Flux 0 or π in the Hubbard model on the plaquette ladder

Spin-½ electrons move on an infinite one-dimensional lattice with sites A, B, C and D in each cell. Each cell's bonds, with the far end's cell offset in brackets, are of three types:
  α (in plaquettes): A–B, C–D, with t = 1
  β (in plaquettes): A–C, B–D, with t = 1
  γ (between plaquettes): B–A(1), D–C(1), with t = 0.3
Each site has three bonds.

  H = −Σ_bonds t T_ij + Σ_sites U d_i,

with T_ij = Σ_σ (c†_iσ c_jσ + h.c.), n_i = n_i↑ + n_i↓ and d_i = n_i↑ n_i↓. Here U = 8. In a second model t has the opposite sign on C–D, in every cell. Which has the lower ground-state energy per site e, at n = 1/4, 1/2, 3/4, 1 and 5/4 electrons per site?

Bounds are rounded outwards (lower ones down, upper ones up), and a tiny safety margin can shift even round values. Gaps come from the printed numbers.

Only the product of signs around a ring matters. The mean diagonal element of the k-th power of the matrix −t_ij sums closed walks of k steps. For k = 2 to 6 it is 2.09, 0, 8.9081, 0 and 39.755129 in the first model, and 2.09, 0, 4.9081, 0 and 12.515129 in the second, so rings of four sites tell them apart.

Lower bounds come from Anderson's argument. In a symmetry-averaged state equivalent terms have equal means, so one cell of H − μ Σ n_i has the same mean as any cluster operator h with the same total coefficient for each type of term. That mean is at least the lowest level of h over all particle numbers. All sites are equivalent. In the second model the symmetries may change signs of c, so within a type a hopping on a reversed bond counts with a minus sign. The coefficients are optimized on the sites A0 B0 D0 A1, and then on A0 B0 C0 D0 A1 B1 C1 D1, there with T_ij and S_i·S_j allowed on further pairs (S_i the spin at i), in 5 s a point. Sites are named by position, so B1 is site B of cell 1. Upper bounds are from matrix-product states of bond dimension up to 56. The gap between the two is given relative to the energy that the upper bound gains over uncorrelated sites, filled at random so as to minimize just the on-site terms.

For the first model at n = 3/4, with sites numbered from 1 as listed, the coefficients on four sites, at μ = 1.17, round to
  h = −2 T_12 − 2 T_23 − 0.6 T_24 + 7.1 d_1 + 17.8 d_2 + 7.1 d_3 − 1.23 n_1 − 2.27 n_2 − 1.23 n_3 + 0.05 n_4.
With 0, 1, 2, … electrons the lowest levels are about 0.00, −4.67, −6.913, −6.910, −6.906, −6.63, −1.36, 6.32, 22.64. The proved minimum gives e ≥ [−6.9132 + 1.17 × 3]/4 = −0.8508. A separate certificate, not shown, has less rounded coefficients, and its own minimum over all particle numbers gives −0.8498.

The table's other lower bounds, including all those on 8 sites, come from separate certificates that are not shown. Unless stated otherwise, what follows uses the better lower bound in each row.
n | model | lower bound, 4 sites | lower bound, 8 sites | upper bound | uncorrelated sites | gap
1/4 | first | −0.5751 | −0.5372 | −0.5195 | 0 | 3.4%
1/4 | second | −0.5751 | −0.4286 | −0.4197 | 0 | 2.1%
1/2 | first | −0.9241 | −0.8192 | −0.8109 | 0 | 1.0%
1/2 | second | −0.9241 | −0.7393 | −0.7290 | 0 | 1.4%
3/4 | first | −0.8498 | −0.6418 | −0.6176 | 0 | 3.9%
3/4 | second | −0.8498 | −0.6750 | −0.6605 | 0 | 2.2%
1 | first | −0.4312 | −0.3394 | −0.3355 | 0 | 1.2%
1 | second | −0.4312 | −0.3825 | −0.3810 | 0 | 0.39%
5/4 | first | 1.1502 | 1.3582 | 1.3824 | 2.0000 | 3.9%
5/4 | second | 1.1502 | 1.3250 | 1.3395 | 2.0000 | 2.2%

The second energy minus the first lies, at
  n = 1/4: between −0.4286 + 0.5195 = 0.0909 and −0.4197 + 0.5372 = 0.1175, so the first model is lower.
  n = 1/2: between −0.7393 + 0.8109 = 0.0716 and −0.7290 + 0.8192 = 0.0902, so the first model is lower.
  n = 3/4: between −0.6750 + 0.6176 = −0.0574 and −0.6605 + 0.6418 = −0.0187, so the second model is lower.
  n = 1: between −0.3825 + 0.3355 = −0.047 and −0.3810 + 0.3394 = −0.0416, so the second model is lower.
  n = 5/4: between 1.3250 − 1.3824 = −0.0574 and 1.3395 − 1.3582 = −0.0187, so the second model is lower.
The 4-site bound has no ring in it, so it cannot tell the models apart. By continuity the two energies cross between n = 1/2 and 3/4.